Ground state of 16 particles with the Riesz repulsion 1/r² in a hard-walled disc

16 identical classical particles are confined to the disc ρ ≤ 1 in 2 dimensions. Each of the 120 pairs adds v = 1/r², with r the straight-line distance. Enclose the lowest energy E₀ over all configurations.

Bounds, including the cost of any other n, are rounded outwards (lower ones down, upper ones up) after allowing for numerical error, which can move even a round value. Gaps come from the printed bounds, and shares of the gap are rounded so that they add up.

The tangent in r² at r = 1.46 gives v ≥ 0.93826 − 0.22009r² (rounded outwards). All points lie in a ball of squared radius 1, so Σ_pairs r² ≤ 256, and E₀ ≥ 56.2. A regular 16-gon at ρ = 1 has the distances 0.39, 0.765, 1.111, 1.414, 1.663, 1.848, 1.962, 2. Unrounded, they give v = 6.57, 1.71, 0.810, 0.500, 0.362, 0.293, 0.260, 0.250, so E₀ ≤ 170.1.

The best of 600 numerical descents (one mirror line), with its particles grouped by ρ, and with distances and energies from the unrounded positions:
particles | ρ | azimuths φ (°) | nearest r | Σv within
3 | 0.372 | 42 162 282 | 0.63 to 0.64 | 7.221
13 | 1 | 0 28 56 84 111 138 166 194 222 249 277 305 333 | 0.47 to 0.48 | 91.017
Pairs between rows add 45.236. The total, verified and rounded up, gives E₀ ≤ 143.474.

Let K(x, x′) = Σ_m K_m(ρ, ρ′) cos m(φ − φ′). If each K_m is a positive semidefinite form in a few functions of ρ, then Σ_ij K, with i = j included, is a sum of squares. Subtracting it and sharing the one-body terms among the pairs gives E₀ ≥ 120 min [v − 2K(x, x′) + W(x) + W(x′)] with W = −K(x, x)/15. With functions adapted to the trial configuration above, a semidefinite program picks K at sampled positions, and the minimum is then bounded rigorously on small cells that cover all positions. Its dual, the relaxed optimum, is a pair distribution that no configuration need have. The table gives its (uncertified) particle count and mean ρ in zones cut midway between the rows above, omitting zones with under 0.01 and merging neighbours whose means nearly coincide. Gaps are relative to 16a|v′(a)| = 141, with a = 0.476 the median nearest distance.
functions for m = 0, 1, … | relaxed optimum | lower bound | gap | seconds
3 2 1 1 | 16 at 1 | 98.0 | 32% | 6.5
4 2 2 1 1 1 1 | 2.21 at 0.34, 13.79 at 1 | 131.5 | 8.5% | 6.5
5 4 3 3 2 2 1 1 1 | 3 at 0.37, 13 at 1 | 140.80 | 1.9% | 8.1
7 5 5 4 4 3 3 3 2 2 1 1 1 1 | 3.34 at 0.4, 12.66 at 1 | 143.222 | 0.18% | 9.7
9 7 7 6 6 5 5 5 4 4 3 3 2 2 2 2 1 1 1 1 | 3.32 at 0.39, 12.68 at 1 | 143.253 | 0.16% | 11

A harmonic costs nothing on a thin ring where its own sum vanishes. On the trial's largest row, the unrounded angles give Σ_ij cos m(φ − φ′) = 2×10⁻⁷, 0, 0.01, 2×10⁻⁶, 0, 0.0001, 0.0003, 0, 5×10⁻⁶, 0.1, 4×10⁻⁸, 2×10⁻⁵, 168.67, 3×10⁻⁵ for m = 1 to 14. Of the best kernel's gap of 0.221 (with shares from unrounded values), 44% is the trial's Σ_ij K, led by m = 0 (26%), m = 6 (11%) and m = 3 (5%). Passing from sampled positions to whole cells loses 16%, and the rest is pairs above the minimum.

The number n of particles with ρ < 0.6875 is 3 in the trial and 3.32 in the best kernel's relaxed optimum. Once n is fixed, pairs with two, one or no particles there can have separate minima. For n = 3 a new kernel gives 3 × 0.332405 + 39 × 1.211182 + 78 × 1.220408 ≥ 143.425. One more kernel is made for n = 0 to 2 together and one for n = 4 to 16 together (46 s in all), and each n takes the best bound from any kernel, the earlier ones included:
n | E, at least
0 | 153.017
1 | 151.517
2 | 147.184
3 | 143.425
4 | 143.826
5 | 145.675
6 to 16 | 147.628
Every ground state thus has n = 3, and any other n costs at least 0.35 more. In all, 143.425 ≤ E₀ ≤ 143.474, a gap of 0.035% against the tangent's 62%.